Four spins coupled to three boson modes

X and Z are Pauli matrices, a string is a product of them, and a₁, a₂ and a₃ annihilate bosons. Enclose the lowest eigenvalue E₀ of
  (a) H = −2Z₁Z₄ − 2X₁ − X₂ − 4X₃ − 4X₄ + 4a₁†a₁ + (a₁ + a₁†)(Z₁ + 2Z₂) + a₂†a₂ + (a₂ + a₂†)(−Z₁ + Z₂ − Z₃ − Z₄) + a₃†a₃ + (a₃ + a₃†)(Z₁ − Z₂ − Z₄)
  (b) H = −Z₁Z₄ − 2X₁ − 3X₂ − X₃ − 2X₄ + 2a₁†a₁ + (a₁ + a₁†)(Z₁ + 2Z₂) + a₂†a₂ + (a₂ + a₂†)(Z₁ + Z₂ + 2Z₃ + 2Z₄) + a₃†a₃ + (a₃ + a₃†)(2Z₁ + 2Z₂ + 2Z₄)
  (c) H = −Z₁Z₄ − 4X₁ − 4X₂ − 2X₃ − X₄ + a₁†a₁ + (a₁ + a₁†)(Z₁ + 2Z₂) + a₂†a₂ + (a₂ + a₂†)(Z₁ + Z₂ − Z₃ + Z₄) + a₃†a₃ + (a₃ + a₃†)(−Z₁ + Z₂ + Z₄)

Bounds are rounded outwards (lower ones down, upper ones up). Percentages come from the rounded numbers as printed.

(a) A mode of frequency ω that couples to a spin operator Q has ωa†a + (a + a†)Q = ω(a + Q/ω)†(a + Q/ω) − Q²/ω. The first term is nonnegative, and is dropped. Here Q²/ω is
  (Z₁ + 2Z₂)²/4 = 5/4 + Z₁Z₂, for a₁
  (−Z₁ + Z₂ − Z₃ − Z₄)²/1 = 4 − 2Z₁Z₂ + 2Z₁Z₃ + 2Z₁Z₄ − 2Z₂Z₃ − 2Z₂Z₄ + 2Z₃Z₄, for a₂
  (Z₁ − Z₂ − Z₄)²/1 = 3 − 2Z₁Z₂ − 2Z₁Z₄ + 2Z₂Z₄, for a₃
so H ≥ −33/4 + K, with K = −2Z₁Z₄ − 2X₁ − X₂ − 4X₃ − 4X₄ + 3Z₁Z₂ − 2Z₁Z₃ + 2Z₂Z₃ − 2Z₃Z₄. On any set of mutually anticommuting strings P, Σ⟨P⟩² ≤ 1, because the operator Σ⟨P⟩P has the mean Σ⟨P⟩² and squares to that same number. These inequalities can be added with weights. The weighted sets
  2 × {X₁, Z₁Z₂}
  1 × {X₂, Z₁Z₂}
  2 × {X₃, Z₁Z₃}
  2 × {X₃, Z₂Z₃}
  2 × {Z₁Z₄, X₄}
  2 × {X₄, Z₃Z₄}
add up to 2⟨Z₁Z₄⟩² + 2⟨X₁⟩² + ⟨X₂⟩² + 4⟨X₃⟩² + 4⟨X₄⟩² + 3⟨Z₁Z₂⟩² + 2⟨Z₁Z₃⟩² + 2⟨Z₂Z₃⟩² + 2⟨Z₃Z₄⟩² ≤ 11. By Cauchy–Schwarz, with each squared coupling divided by its coefficient in that sum,
  ⟨K⟩² ≤ 11·(4/2 + 4/2 + 1 + 16/4 + 16/4 + 9/3 + 4/2 + 4/2 + 4/2) = 242,
so E₀ ≥ −33/4 − 11√2 ≥ −23.8064.

For an upper bound, give the spins (⟨Z⟩, ⟨X⟩) = (0.96, 0.28), (−1, 0), (0.8, 0.6), (0.8, 0.6), so that ⟨Q⟩ is −1.04 for a₁, −3.56 for a₂ and 1.16 for a₃. A coherent state with a = −⟨Q⟩/ω adds −⟨Q⟩²/ω, and ⟨H⟩ = −2·0.96·0.8 − 2·0.28 − 4·0.6 − 4·0.6 − 0.25·1.0816 − 12.6736 − 1.3456 = −21.1856.

Hence −23.8064 ≤ E₀ ≤ −21.1856, a gap of 12% of the trial energy's depth below the mean over all spin states with no bosons (at 0).

(b) Here Q²/ω is
  (Z₁ + 2Z₂)²/2 = 5/2 + 2Z₁Z₂, for a₁
  (Z₁ + Z₂ + 2Z₃ + 2Z₄)²/1 = 10 + 2Z₁Z₂ + 4Z₁Z₃ + 4Z₁Z₄ + 4Z₂Z₃ + 4Z₂Z₄ + 8Z₃Z₄, for a₂
  (2Z₁ + 2Z₂ + 2Z₄)²/1 = 12 + 8Z₁Z₂ + 8Z₁Z₄ + 8Z₂Z₄, for a₃
so H ≥ −49/2 + K, with K = −13Z₁Z₄ − 2X₁ − 3X₂ − X₃ − 2X₄ − 12Z₁Z₂ − 4Z₁Z₃ − 4Z₂Z₃ − 12Z₂Z₄ − 8Z₃Z₄. The weighted sets
  2 × {X₁, Z₁Z₂}
  1 × {X₂, Z₁Z₂}
  1 × {X₁, Z₁Z₃}
  1 × {X₂, Z₂Z₃}
  3 × {Z₁Z₄, X₄}
  3 × {X₂, Z₂Z₄}
  2 × {X₃, Z₃Z₄}
add up to 3⟨Z₁Z₄⟩² + 3⟨X₁⟩² + 5⟨X₂⟩² + 2⟨X₃⟩² + 3⟨X₄⟩² + 3⟨Z₁Z₂⟩² + ⟨Z₁Z₃⟩² + ⟨Z₂Z₃⟩² + 3⟨Z₂Z₄⟩² + 2⟨Z₃Z₄⟩² ≤ 13. By Cauchy–Schwarz,
  ⟨K⟩² ≤ 13·(169/3 + 4/3 + 9/5 + 1/2 + 4/3 + 144/3 + 16 + 16 + 144/3 + 64/2) = 28769/10,
so E₀ ≥ −78.1368.

For an upper bound, give the spins (⟨Z⟩, ⟨X⟩) = (−1, 0), (−1, 0), (−1, 0), (−1, 0), so that ⟨Q⟩ is −3 for a₁, −6 for a₂ and −6 for a₃. Then ⟨H⟩ = −(−1)·(−1) − 0.5·9 − 36 − 36 = −77.5.

Hence −78.1368 ≤ E₀ ≤ −77.5, a gap of 0.82% of the trial energy's depth below the mean over all spin states with no bosons (at 0).

(c) Here Q²/ω is
  (Z₁ + 2Z₂)²/1 = 5 + 4Z₁Z₂, for a₁
  (Z₁ + Z₂ − Z₃ + Z₄)²/1 = 4 + 2Z₁Z₂ − 2Z₁Z₃ + 2Z₁Z₄ − 2Z₂Z₃ + 2Z₂Z₄ − 2Z₃Z₄, for a₂
  (−Z₁ + Z₂ + Z₄)²/1 = 3 − 2Z₁Z₂ − 2Z₁Z₄ + 2Z₂Z₄, for a₃
so H ≥ −12 + K, with K = −Z₁Z₄ − 4X₁ − 4X₂ − 2X₃ − X₄ − 4Z₁Z₂ + 2Z₁Z₃ + 2Z₂Z₃ − 4Z₂Z₄ + 2Z₃Z₄. The weighted sets
  8 × {X₁, Z₁Z₂}
  3 × {X₁, Z₁Z₃}
  1 × {X₃, Z₁Z₃}
  4 × {X₂, Z₂Z₃}
  2 × {Z₁Z₄, X₄}
  7 × {X₂, Z₂Z₄}
  1 × {X₄, Z₂Z₄}
  4 × {X₃, Z₃Z₄}
add up to 2⟨Z₁Z₄⟩² + 11⟨X₁⟩² + 11⟨X₂⟩² + 5⟨X₃⟩² + 3⟨X₄⟩² + 8⟨Z₁Z₂⟩² + 4⟨Z₁Z₃⟩² + 4⟨Z₂Z₃⟩² + 8⟨Z₂Z₄⟩² + 4⟨Z₃Z₄⟩² ≤ 30. By Cauchy–Schwarz,
  ⟨K⟩² ≤ 30·(1/2 + 16/11 + 16/11 + 4/5 + 1/3 + 16/8 + 4/4 + 4/4 + 16/8 + 4/4) = 3809/11,
so E₀ ≥ −30.6085.

For an upper bound, give the spins (⟨Z⟩, ⟨X⟩) = (−0.96, 0.28), (−0.96, 0.28), (0.96, 0.28), (−1, 0), so that ⟨Q⟩ is −2.88 for a₁, −3.88 for a₂ and −1 for a₃. Then ⟨H⟩ = −(−0.96)·(−1) − 4·0.28 − 4·0.28 − 2·0.28 − 8.2944 − 15.0544 − 1 = −28.1088.

Hence −30.6085 ≤ E₀ ≤ −28.1088, a gap of 8.9% of the trial energy's depth below the mean over all spin states with no bosons (at 0).